Closing an energy window from both sides: the valence electrons of NO at 2.80 Å

NO, with its nuclei 2.80 Å apart along z. We keep 11 electrons in 8 localized ROHF/cc-pVDZ orbitals of the doublet, and freeze the other 4. Filled in the mean field: 1 = s(O), 2 = s(N), 3 = pz(N), 4 = px(O), 5 = py(O). Half filled: 6 = px(N). Empty: 7 = py(N), 8 = pz(O).

H = Σ h_pq E_pq + ½ Σ (pq|rs)(E_pq E_rs − δ_qr E_ps), where E_pq = a_p†a_q + b_p†b_q, and a and b annihilate up and down electrons. Our bounds are for this finite model, defined by these rounded integrals, with h_pq = h_qp, (pq|rs) = (qp|rs) = (rs|pq) and all others zero. Repulsion integrals under 2 were replaced by their mean field. All energies are in millihartree.
h11 = −5772, h22 = −4573, h33 = −4105, h44 = −5097, h55 = −5096, h66 = −4082, h77 = −4114, h88 = −5141, h12 = −7, h13 = −11, h18 = 126, h23 = −163, h28 = −22, h38 = 68, h46 = 17, h57 = 20
(11|11) = 801, (11|22) = 189, (11|33) = 200, (11|44) = 772, (11|55) = 772, (11|66) = 186, (11|77) = 186, (11|88) = 768, (22|22) = 688, (22|33) = 655, (22|44) = 187, (22|55) = 187, (22|66) = 673, (22|77) = 681, (22|88) = 203, (33|33) = 672, (33|44) = 197, (33|55) = 197, (33|66) = 621, (33|77) = 628, (33|88) = 215, (44|44) = 801, (44|55) = 721, (44|66) = 184, (44|77) = 184, (44|88) = 718, (55|55) = 801, (55|66) = 183, (55|77) = 184, (55|88) = 718, (66|66) = 709, (66|77) = 646, (66|88) = 198, (77|77) = 729, (77|88) = 198, (88|88) = 794
(14|14) = 158, (15|15) = 158, (18|18) = 155, (23|23) = 135, (26|26) = 138, (27|27) = 139, (28|28) = 3, (36|36) = 35, (37|37) = 35, (38|38) = 12, (45|45) = 40, (48|48) = 40, (58|58) = 40, (67|67) = 36
(11|23) = 29, (11|28) = −7, (11|38) = −50, (11|46) = −8, (11|57) = −9, (22|13) = −2, (22|18) = −24, (22|28) = 16, (22|38) = 54, (22|46) = 4, (22|57) = 5, (33|13) = −2, (33|18) = −27, (33|23) = −2, (33|28) = 13, (33|38) = 54, (33|46) = 4, (33|57) = 4, (44|23) = 28, (44|28) = −6, (44|38) = −46, (44|46) = −9, (44|57) = −9, (55|23) = 28, (55|28) = −6, (55|38) = −46, (55|46) = −8, (55|57) = −10, (66|13) = −2, (66|18) = −23, (66|23) = −2, (66|28) = 16, (66|38) = 50, (66|46) = 4, (66|57) = 5, (77|13) = −2, (77|18) = −23, (77|23) = −2, (77|28) = 16, (77|38) = 51, (77|46) = 4, (77|57) = 5, (88|18) = −2, (88|23) = 31, (88|28) = −7, (88|38) = −51, (88|46) = −7, (88|57) = −8
(12|18) = −2, (13|18) = −13, (14|16) = −2, (14|26) = 3, (15|17) = −3, (15|27) = 3, (18|23) = −7, (23|28) = 15, (23|38) = −2, (26|68) = 5, (27|78) = 5, (28|38) = 3, (34|48) = −3, (35|58) = −3, (36|68) = 4, (37|78) = 4

We want a narrow window on the energy E of the lowest doublet. Is the lower bound or the trial state more at fault? The variational 2-RDM (two-electron reduced density matrix) lower bound, or bootstrap, is a semidefinite program. Its unknowns are the one- and two-body moments (expectation values), and it minimizes ⟨H⟩ under conditions that the true state meets. The moments that it finds, the minimizer, need not be those of any state. They can be taken real, and averaged over spin rotations and the changes of orbitals' signs that leave H unchanged. For an open shell, averaging over rotations makes the program smaller but the bound weaker. We start with the sum rules ⟨N⟩ = 11, ⟨E_pq N⟩ = 11⟨E_pq⟩ and ⟨S²⟩ = ¾, and with ⟨O†O⟩ ≥ 0 for every O that removes two electrons (the P condition), adds two (Q) or moves one (G). At each step we try further conditions, going on to larger ones, up to a limit, if none gains much. We shortlist them by their results, and from that list keep the cheapest that gains at least half as much as the best. We then try some larger trial states, and take the smallest that would gain more than that condition did. As if full CI were out of reach, we allow at most 856 coefficients.

For orbital 1, say, n1 = E11, m1 = 2 − n1, q1 = n1 − 1, S1 is its spin, and z1 and s1 project on zero and single occupation. A configuration lists the number of electrons in each orbital. The upper bound comes from a cheap configuration-interaction (CI) trial state, here CI in the configurations 22112111, 22212110, 22012112, 22122011, 12212111, 20212112, 21112112, 02212112, 11212112 and 22210112, at −31008.986. Its main configurations, with their weights rounded down, are 22112111 96.8%, 22212110 2.7%, 22012112 0.20%, 22122011 0.07%, 12212111 0.02%. We start from the minimizer's likeliest configuration, and add others, now and later, in order of their gains in perturbation theory. Numbers are computed in floating point unless they are called proved. Proved bounds are rounded outwards. Unproved energies and gains can be off by 1 in their last digit, as we round them so that they add up. Working uses the printed numbers, an expectation value given without working uses the unrounded moments, and a 0 may be a small number rounded.

Step 1. P, Q and G give −31013.291, which leaves a gap of 4.305. We show a few of the moments, rounded, in units of 10⁻⁴. We mostly pick ones that differ a lot from the trial state's, or that a test below depends on.
moment | meaning | trial state | minimizer
m5 | holes in py(O) | 0 | 4877
s8 | pz(O) singly occupied | 9698 | 9278
S3·S5 | spin correlation of pz(N) and py(O) | 0 | −2488
S7·S8 | spin correlation of py(N) and pz(O) | −4042 | −4414
E83 | an electron from pz(N) to pz(O) | −1392 | −1681
E64E38 | electrons from px(O) to px(N) and from pz(O) to pz(N) | −67 | 4256
E75E38 | electrons from py(O) to py(N) and from pz(O) to pz(N) | 0 | 3836
Against the trial state, the minimizer changes the terms of H that move no electrons by +5.94. Among the others, it saves most on moving an electron from pz(N) to pz(O) (−5.80), then an electron from py(O) to py(N) (−1.87).

Erdahl's T1 condition is ⟨O†O + OO†⟩ ≥ 0 for any sum O of products of three annihilators. The three-body terms cancel. T2 is like T1, but for products of a creator followed by two annihilators. The negative eigenvalues of the whole T1 matrix, over spin orbitals, add up to −9423 in those units, with most weight on products of the orbitals 367 (13%), 366 (9%), 377 (8%) and 336 (7%). Those of T2 add up to −66858, led by 8†36 (4%), 8†37 (4%), 8†38 (3%) and 3†38 (2%).

To find the numbered tests, we scan thousands of simple inequalities at the minimizer, and pick a few that it breaks, favouring short ones with a large estimated gain.

T2′ extends T2 by letting each of its two squares add its own single annihilators, on any of the same orbitals, to O.
(1) This tests the amplitude for moving two electrons from px(O) and pz(O) to pz(N) and px(N) with the T2′ operators u = q3a8, v = E46a3 and w = E57a3, writing (u,v) for ⟨u†v + vu†⟩.
(u,u) = ⟨1 − s3⟩ = 10000 − 9653 = 347
(v,v) = ⟨½ − ½ q3 − ½ q6 + ½ q3m4 + ½ q3q6 + ½ m4q6 − 2 S4·S6⟩ = 5000 − ½(278) − ½(−25) + ½(212) + ½(8) + ½(175) − 2(−1802) = 8675
(w,w) = ⟨½ − ½ q3 − ½ q7 + ½ q3m5 + ½ q3q7 + ½ m5q7 − 2 S5·S7⟩ = 5000 − ½(278) − ½(−19) + ½(154) + ½(21) + ½(134) − 2(−1470) = 7965
(u,v) = ⟨−½ E64E38⟩ = −½(4256) = −2128
(u,w) = ⟨−½ E75E38⟩ = −½(3836) = −1918
(v,w) = ⟨E75E46⟩ = −2000
For O = 5u + v + w, (O,O) = 25(347) + 8675 + 7965 + 10(−2128) + 10(−1918) + 2(−2000) = −19145, which is impossible. The trial state gives 26189.

(2) The spin of pz(O) can't pair fully with pz(N), px(N) and py(N) at once. They have spin j ≤ 3/2, and its product with a spin ½ is at least −(j + 1)/2. So S8·(S3 + S6 + S7) ≥ −(5/4) s8.
⟨(5/4) s8 + S3·S8 + S6·S8 + S7·S8⟩ = (5/4)(9278) + (−4223) + (−4315) + (−4414) = −1354.5, which is impossible. The trial state gives 3.2.

Three sets in braces give the orbitals for each of O's three factors. Doublet or quartet limits O to that spin.
A condition's cost is its number of Lagrange multipliers: one for an equation or inequality, and r(r + 1)/2 for each spin block with r rows, which makes 6304 for P, Q and G. Its least eigenvalue is that of its matrix at the current minimizer, in the moments' units, with a row for each distinct product of operators. Its gain is the rise in the bound when we add it and solve again.
To search for good orbitals for a type of condition, we estimate the gains of many choices, solve with up to three of the most promising, and list the best. Other candidates may just take the orbitals of a numbered test. In all we solve with 7 conditions, and list 5.
condition | cost | least eigenvalue | gain
(2) alone | 1 | – | 0.059
(1) with any coefficients | 6 | −802 | 0.376
quartet T2 on {3,8}†{4,6,7}{5,6,7} | 78 | −659 | 0.419
T1 on {3,4}{6,8}{3,6,8} | 115 | −478 | 0.582
T2′ on {3,4,5}†{3}{6,7,8} | 510 | −716 | 0.856
We keep T1 on {3,4}{6,8}{3,6,8}, and the gap falls to 3.723.

We can also lower the upper bound. The trial state has 32 coefficients, one for each spin-adapted configuration, and we try some with more.
trial state | coefficients | fall in energy
the same CI with 21212111 and 12112112 added | 42 | 0.076
CISD (up to two electrons moved from 22112111) | 540 | 0.129
multireference CISD (up to two electrons moved from 22112111, 22212110 or 22012112) | 612 | 0.130
CI with at most three singly occupied orbitals | 728 | −106.842
The condition gained more, so the trial state stays.

Step 2.
moment | meaning | trial state | minimizer
m5 | holes in py(O) | 0 | 6861
q3q6 | excess electrons in pz(N) times excess electrons in px(N) | 0 | 49
S4·S7 | spin correlation of px(O) and py(N) | −4168 | −57
E83 | an electron from pz(N) to pz(O) | −1392 | −1699
E75E38 | electrons from py(O) to py(N) and from pz(O) to pz(N) | 0 | 5002

The negative eigenvalues of T1 add up to −8800, led by 377 (13%), 337 (10%), 367 (9%) and 347 (8%). Those of T2 add up to −68291, led by 8†37 (4%), 8†38 (4%), 8†78 (3%) and 8†68 (3%).

(3) X = q3 − 2 q6 takes integer values, so X² ≥ X.
⟨X⟩ = ⟨q3 − 2 q6⟩ = 249 − 2(−19) = 287
⟨X²⟩ = ⟨5 − s3 − 4 s6 − 4 q3q6⟩ = 50000 − 9716 − 4(9979) − 4(49) = 172
⟨½X(X − 1)⟩ = ½(172) − ½(287) = −57.5, which is impossible. The trial state gives 27.4. Mixing in 57.5/84.9 ≈ 68% of the trial state would repair it, so alone it can close at most that much of the gap.

(4) This tests the amplitude for moving two electrons from py(O) and pz(O) to pz(N) and py(N) with the T2′ operators u = q7a5 and v = E83a7.
(u,u) = ⟨1 − s7⟩ = 10000 − 9985 = 15
(v,v) = ⟨½ + ½ q3q7 − ½ q3q8 − ½ q7q8 − 2 S3·S8⟩ = 5000 + ½(16) − ½(−204) − ½(−10) − 2(−4629) = 14373
(u,v) = ⟨−½ E75E38⟩ = −½(5002) = −2501
For O = 8u + v, (O,O) = 64(15) + 14373 + 16(−2501) = −24683, which is impossible. The trial state gives 13240.

Braces limit O to some orbitals. We can ask that a few orbitals have a positive reduced density matrix, with only the electron numbers and spins that the other orbitals can complete. Its higher moments are new unknowns, shared with any other condition on those orbitals. Three-positivity is ⟨O†O⟩ ≥ 0 for every O with terms of degree one and three, with the three-body moments as new unknowns. A density matrix has a row for each allowed state. Higher moments are chosen to make the least eigenvalue as large as possible, even where kept conditions share them.
We solve with 12 conditions, and list 9.
condition | cost | least eigenvalue | gain
(3) alone | 1 | – | 0.035
density matrix of {3,6} | 15 | −4.3 | 0.045
T2′ on {7,8}†{7}{3,5} | 146 | −296 | 0.614
quartet T2 on {3,8}†{3,5,6,7}{4,5,6,7} | 210 | −475 | 0.176
quartet T2 on {3,5,7,8} | 300 | −333 | 0.069
T2′ on {3,4,5}†{3}{6,7,8} | 510 | −553 | 0.646
T1 on {3,8}{3,6,8}{2,4,5,6,7} | 832 | −547 | 1.490
density matrix of {3,5,7,8} | 847 | −32 | 1.400
three-positivity on {3,5,7} | 1094 | −156 | 0.293
We keep T1 on {3,8}{3,6,8}{2,4,5,6,7}, and the gap falls to 2.233.

trial state | coefficients | fall in energy
the same CI with 21212111, 12112112, 22022012, 20122211, 11122211, 22111121, 22211120 and 02122211 added | 59 | 0.118
CI with at most one singly occupied orbital | 168 | −187.295
CISD (up to two electrons moved from 22112111) | 540 | 0.129
multireference CISD (up to two electrons moved from 22112111, 22212110 or 22012112) | 612 | 0.130
The condition gained more, so the trial state stays.

Step 3.
moment | meaning | trial state | minimizer
m5 | holes in py(O) | 0 | 4470
q6 | excess electrons in px(N) | −7 | −44
S3·S8 | spin correlation of pz(N) and pz(O) | −4045 | −4844
S4·S7 | spin correlation of px(O) and py(N) | −4168 | 366
E83 | an electron from pz(N) to pz(O) | −1392 | −1739
Against the trial state, the minimizer changes the terms of H that move no electrons by +8.48. Among the others, it saves most on moving an electron from pz(N) to pz(O) (−7.18).

The negative eigenvalues of T1 add up to −8152, led by 347 (21%), 478 (17%), 467 (13%) and 477 (10%). Those of T2 add up to −61734, led by 8†38 (5%), 8†68 (4%), 8†78 (4%) and 6†47 (3%).

(5) An odd number of electrons in s(O) and s(N) leaves a net spin. With Y = m1 + m2 − 2 q6 − 1 and T = S1 − S2, Y + 2Tz is odd, so its square is at least 1, and averaging over rotations gives 3Y² + 4T² ≥ 3.
⟨Y²⟩ = ⟨5 − m1 − m2 + 4 q6 + 2 z1 + 2 z2 − 4 s6 + 2 m1m2 − 4 m1q6 − 4 m2q6⟩ = 50000 − 6 − 17 + 4(−44) + 2(1) + 2(7) − 4(9955) + 2(5) − 4(2) − 4(12) = 9951
⟨T²⟩ = ⟨¾ s1 + ¾ s2 − 2 S1·S2⟩ = ¾(4) + ¾(3) − 2(0) = 5.25
⟨3Y² + 4T² − 3⟩ = 3(9951) + 4(5.25) − 30000 = −126, which is impossible. The trial state gives 3.9.

(6) The spin of pz(O) can't pair fully with pz(N) and py(N) at once. They have spin j ≤ 1. So S8·(S3 + S7) ≥ −s8.
⟨s8 + S3·S8 + S7·S8⟩ = 9325 + (−4844) + (−4793) = −312, which is impossible. The trial state gives 1610.

We solve with 13 conditions, and list 9.
condition | cost | least eigenvalue | gain
(5) alone | 1 | – | 0.016
density matrix of {1,2,6} | 104 | −0.38 | 0.023
density matrix of {3,7,8} | 104 | −11 | 0.120
(6) for every choice of orbitals | 168 | – | 0.042
T1 on {4,5,6,7} | 220 | −799 | 0.362
density matrix of {3,5,7,8} | 847 | −10 | 0.513
quartet T2 on {3,4,6,7,8}†{3,6,8}{4,6,7,8} | 1035 | −933 | 0.317
three-positivity on {4,6,7} | 1094 | −473 | 0.136
T1 on {3,5,7}{6,7,8}{3,4,6,7,8} | 1446 | −1010 | 0.473
We keep T1 on {4,5,6,7}, and the gap falls to 1.871.

trial state | coefficients | fall in energy
the same CI with 21212111 and 12112112 added | 42 | 0.076
the same CI with 21212111, 12112112, 22022012, 20122211, 11122211, 22111121, 22211120 and 02122211 added | 59 | 0.118
multireference CISD (up to two electrons moved from 22112111 or 22212110) | 576 | 0.130
multireference CISD (up to two electrons moved from 22112111, 22212110 or 22012112) | 612 | 0.130
The condition gained more, so the trial state stays.

Step 4.
moment | meaning | trial state | minimizer
m4 | holes in px(O) | 9993 | 5448
m5 | holes in py(O) | 0 | 4871
q6 | excess electrons in px(N) | −7 | −49
q6q7 | excess electrons in px(N) times excess electrons in py(N) | 0 | −27
E83 | an electron from pz(N) to pz(O) | −1392 | −1747

The negative eigenvalues of T1 add up to −592, led by 377 (13%), 338 (11%), 577 (10%) and 778 (10%). Those of T2 add up to −16805, led by 8†38 (17%), 8†78 (15%), 8†68 (15%) and 8†88 (6%).

(7) X = m2 − q6 − q7, or 4 less the electrons in s(N), px(N) and py(N), takes integer values, so X² ≥ X.
⟨X⟩ = ⟨m2 − q6 − q7⟩ = 19 − (−49) − (−35) = 103
⟨X²⟩ = ⟨2 + m2 + 2 z2 − s6 − s7 − 2 m2q6 − 2 m2q7 + 2 q6q7⟩ = 20000 + 19 + 2(8) − 9951 − 9964 − 2(12) − 2(3) + 2(−27) = 36
⟨½X(X − 1)⟩ = ½(36) − ½(103) = −33.5, which is impossible. The trial state gives 0.6.

We solve with 10 conditions, and list 7.
condition | cost | least eigenvalue | gain
(7) alone | 1 | – | 0.111
(7) for every choice of orbitals | 56 | – | 0.111
T1 on {3,5,7,8} | 220 | −57 | 0.104
quartet T2 on {3,6,7,8} | 300 | −842 | 0.212
T1 on {6,7}{2,3,8}{5,6,7} | 345 | −35 | 0.102
density matrix of {3,5,7,8} | 847 | −5.6 | 0.554
density matrices of {3,4,7,8} and {3,6,7,8} | 1694 | −29 | 0.687
We keep the density matrix of {3,5,7,8}, and the gap falls to 1.317.

trial state | coefficients | fall in energy
the same CI with 21212111, 12112112, 22022012 and 20122211 added | 45 | 0.098
the same CI with 21212111, 12112112, 22022012, 20122211, 11122211, 22111121, 22211120 and 02122211 added | 59 | 0.118
CISD (up to two electrons moved from 22112111) | 540 | 0.129
multireference CISD (up to two electrons moved from 22112111, 22212110 or 22012112) | 612 | 0.130
The condition gained more, so the trial state stays.

Step 5.
moment | meaning | trial state | minimizer
m4 | holes in px(O) | 9993 | 7913
m5 | holes in py(O) | 0 | 2203
S3·S5 | spin correlation of pz(N) and py(O) | 0 | −938
S5·S7 | spin correlation of py(O) and py(N) | 0 | −979
E83 | an electron from pz(N) to pz(O) | −1392 | −1640
Against the trial state, the minimizer changes the terms of H that move no electrons by +6.76. Among the others, it saves most on moving an electron from pz(N) to pz(O) (−5.70).

The negative eigenvalues of T1 add up to −165, led by 338 (16%), 347 (9%), 678 (8%) and 378 (8%). Those of T2 add up to −11077, led by 8†38 (20%), 8†68 (19%), 8†78 (18%) and 8†88 (8%).

(8) Let T = S5 + S8, the spin of py(O) and pz(O), and R = S − T. They must couple to spin ½, so T·S = ½(S² + T² − R²) is 0 if T² = 0, and otherwise has these ranges: T² = ¾, −¼ to ¾; T² = 2, −½ to 1. So 1 + 2 T² + 10 T·S ≥ 0.
⟨T²⟩ = ⟨¾ s5 + ¾ s8 + 2 S5·S8⟩ = ¾(2200) + ¾(9485) + 2(493) ≈ 9750
⟨T·R⟩ = ⟨S1·S5 + S2·S5 + S3·S5 + S4·S5 + S5·S6 + S5·S7 + S1·S8 + S2·S8 + S3·S8 + S4·S8 + S6·S8 + S7·S8⟩ = 0 + (−1) + (−938) + 38 + (−780) + (−979) + (−2) + (−1) + (−4793) + 1891 + (−4679) + (−4669) = −14913
With T·S = T² + T·R, ⟨1 + 2 T² + 10 T·S⟩ = ⟨1 + 12 T² + 10 T·R⟩ = 10000 + 12(9750) + 10(−14913) = −22130, which is impossible. The trial state gives 302.

We solve with 7 conditions, and list 6.
condition | cost | least eigenvalue | gain
(8) alone | 1 | – | 0.113
(8) for every choice of orbitals | 28 | – | 0.269
quartet T2 on {3,6,7,8}†{2,6,7,8}{3,6,7,8} | 820 | −680 | 0.178
T1 on {1,2,3,6,8} | 875 | −4.9 | 0.032
T1 on {6,7}{3,6,8}{1,2,4,5,6} | 1579 | −17 | 0.032
density matrices of {3,4,7,8} and {3,6,7,8} | 1694 | −25 | 0.520
We keep (8) for every choice of orbitals, and the gap falls to 1.048.

trial state | coefficients | fall in energy
the same CI with 21212111, 12112112, 22022012 and 20122211 added | 45 | 0.098
the same CI with 21212111, 12112112, 22022012, 20122211, 11122211, 22111121, 22211120 and 02122211 added | 59 | 0.118
CISD (up to two electrons moved from 22112111) | 540 | 0.129
multireference CISD (up to two electrons moved from 22112111 or 22212110) | 576 | 0.130
The condition gained more, so the trial state stays.

We stop here, at our limit of five steps.

These five additions cost 2042. Leaving out each addition in turn would lose 0.015, 0.679, 0.293, 0.523 and 0.269. For comparison, with the last trial state, P, Q and G would leave 1.610 with all of T1 at a cost of 15792, or 0.271 with all of T2′ at a cost of 164856.

For the member of the multiplet with Sz = S, which S₊ annihilates, instead of the average over rotations, P, Q and G alone would cost 18200 and leave an energy gap of 2.660.

For the conditions that we kept, the Lagrange multipliers write H as a constant plus terms with nonnegative expectation values (a sum-of-squares certificate, too long to print). Rounding them and the trial state, checking in exact arithmetic and rounding the result outwards proves −31010.034 ≤ E ≤ −31008.986.
Evaluating the certificate in the trial state shows where the remaining gap is, rounded so as to add up: 0.002 in P, 0.316 in Q, 0.273 in G, 0.039 in T1 on {3,4}{6,8}{3,6,8}, 0.312 in T1 on {3,8}{3,6,8}{2,4,5,6,7}, 0.035 in T1 on {4,5,6,7}, 0.066 in the density matrix of {3,5,7,8} and 0.005 in (8) for every choice of orbitals. Full CI, which is affordable here, gives −31009.117, so 0.131 of the gap is the trial state's own error.